Bounds on the spin states of a linear bridge between formally t₂g² and t₂g⁵ ions

The cluster has eight orbitals and 11 electrons, with model parameters in eV:
- ion A: orbitals xz, yz and xy at ε = 1.8, with xy raised by 0.5; U = 4, J = 0.8
- ligand L: orbitals x and y at ε = 0; no interaction
- ion B: orbitals xz, yz and xy at ε = −7; U = 4, J = 0.8
Each atom has Σ εᵢnᵢ + U Σ nᵢ↑nᵢ↓, plus Kanamori's (U − 5J/2)nᵢnⱼ − 2J Sᵢ·Sⱼ + J(c†ᵢ↑c†ᵢ↓cⱼ↓cⱼ↑ + h.c.) for each pair of its orbitals. The hopping −t Σσ (c†ᵢσ cⱼσ + h.c.) has t = 0.5 for A(xz)–L(x), A(yz)–L(y), B(xz)–L(x) and B(yz)–L(y).

E(S) is this finite model's lowest energy with total spin S, measured from −5.8 eV, the rounded minimum without hopping. Which spin is lowest, and how much of the Hilbert space does a proof need?

Bounds are rounded outwards (lower ones down, upper ones up, after a tiny safety margin that can shift even round values). Unless stated otherwise, differences and percentages come from the printed numbers.

Write n(s) for an atom with n electrons and spin s. The atomic multiplets used below are
- A: 1(1/2) at 1.8; 2(1) at 5.2; 2(0) at 6.8, 7.364 and 9.636; 3(1/2) at 12.957 and 14.843
- L: 0 for any filling
- B: 4(1) at −14.4; 4(0) at −12.8 and −10.4; 5(1/2) at −11; 6(0) at −6

Sort the states of spin S into classes by the multiplet on each atom. If a state's parts have lengths xₖ, then ⟨H⟩ ≥ Σ fₖxₖ² − 2Σ τₖₗxₖxₗ, where fₖ is class k's atomic energy and τₖₗ, for l < k, is the norm of the hopping between two classes. So this comparison matrix's lowest eigenvalue bounds E(S) from below. H also conserves the parity of the electron count in each of {A(xz), L(x), B(xz)}, {A(yz), L(y), B(yz)}, A(xy) and B(xy), so each parity sector can have its own matrix, and E(S) is at least the least of their bounds. Numerically a lowest state lies in (even, odd, even, even) for S = 1/2 and 3/2. There the matrix has 78 classes for S = 1/2 and 34 classes for S = 3/2, of which the table lists the main ones.

class | A L B | f | τ to earlier rows, S = 1/2 | τ to earlier rows, S = 3/2 | x² at the bound, S = 1/2 | true weight
1 | 2(1) 4(0) 5(1/2) | 0 | – | – | 0.974 | 0.980
2 | 1(1/2) 4(0) 6(0) | 1.6 | – | no such state | 0.001 | 0.002
3 | 2(0) 4(0) 5(1/2) | 1.6 | – | no such state | 0.002 | <10⁻⁵
4 | 2(0) 4(0) 5(1/2) | 2.164 | – | no such state | 0.001 | <10⁻⁵
5 | 3(1/2) 4(0) 4(1) | 4.357 | – | – | 0.0002 | 0.00001
6 | 2(0) 4(0) 5(1/2) | 4.436 | – | no such state | 0.00009 | <10⁻⁵
7 | 2(1) 3(1/2) 6(0) | 5 | 0.500 to 1, 0.612 to 2 | 0.500 to 1 | 0.011 | 0.011
8 | 3(1/2) 4(0) 4(0) | 5.957 | – | no such state | 0.0001 | 0.00004
9 | 2(0) 3(1/2) 6(0) | 6.6 | 0.500 to 2, 0.500 to 3 | no such state | 0.00006 | 0.00001
10 | 3(1/2) 3(1/2) 5(1/2) | 7.757 | 0.618 to 1, 0.618 to 3, 0.784 to 4, 0.707 to 5, 0.0601 to 6, 0.707 to 8 | 0.618 to 1, 0.707 to 5 | 0.008 | 0.006
11 | 3(1/2) 4(0) 4(0) | 8.357 | 0.577 to 10 | no such state | 0.00004 | <10⁻⁵
12 | 3(1/2) 3(1/2) 5(1/2) | 9.643 | 0.343 to 1, 0.343 to 3, 0.338 to 4, 0.877 to 6 | 0.343 to 1 | 0.002 | 0.001
13 | 3(1/2) 2(0) 6(0) | 12.757 | 0.656 to 7, 0.437 to 9, 0.707 to 10 | no such state | 0.0001 | 0.00007
14 | 3(1/2) 2(1) 6(0) | 12.757 | 0.219 to 7, 0.536 to 9, 0.707 to 10 | 0.437 to 7, 0.707 to 10 | 0.00005 | 0.00001
the rest | … | … | … | … | 0.0002 | 0.00004

With their entries unrounded, the whole matrices' lowest eigenvalues are at least −0.1229 and −0.1119. Next, keep all states below a cut in f. Alone they give an upper bound. Keeping their coupling to the rest, whose own block is replaced by floors from its comparison matrix, gives a lower bound. For S = 1/2 the cuts keep 9, 30, 70, 222 and 436 of 1008 states. The last row is a verified diagonalization, and the others took 7.1 s in all.

method | E(1/2) | E(3/2)
classes by charge alone | ≥ −0.2441 | ≥ −0.1902
classes by multiplet | ≥ −0.1229 | ≥ −0.1119
classes by multiplet and parity | ≥ −0.1229 | ≥ −0.1119
cut at 1 eV | [−0.123, 0.001] | [−0.112, 0.001]
cut at 3 eV | [−0.123, 0.001] | [−0.112, 0.001]
cut at 6 eV | [−0.1228, −0.0518] | [−0.1117, −0.0495]
cut at 10 eV | [−0.1143, −0.1121] | [−0.1105, −0.1097]
cut at 16 eV | [−0.1138, −0.1134] | [−0.1105, −0.1102]
all states | [−0.11370, −0.11369] | [−0.11049, −0.11048]

For S = 1/2 the multiplet bound in the sector shown misses the last row's upper end by 0.00921 eV, or 8.1% of |E(1/2)|, which measures the gain from hopping. Making the true state's couplings between classes all negative accounts for 1% of the unrounded slack; that part is interference around loops of classes. The ground state is a doublet, as the same diagonalization puts the spins not shown at or above 1.910 eV, and the quartet is 3.20 to 3.22 meV higher. Given its upper bound, the rows down to classes by multiplet already exclude the other spin shown.

With every hopping scaled, the bound by multiplet and parity and a Lanczos vector give these brackets.

factor | E(1/2) | E(3/2) | width/|E(1/2)|
0.25 | [−0.00701, −0.00697] | [−0.00697, −0.00696] | 0.57%
0.5 | [−0.02854, −0.02801] | [−0.02790, −0.02780] | 1.9%
1.5 | [−0.316, −0.261] | [−0.2526, −0.2459] | 21%
2 | [−0.676, −0.479] | [−0.452, −0.431] | 41%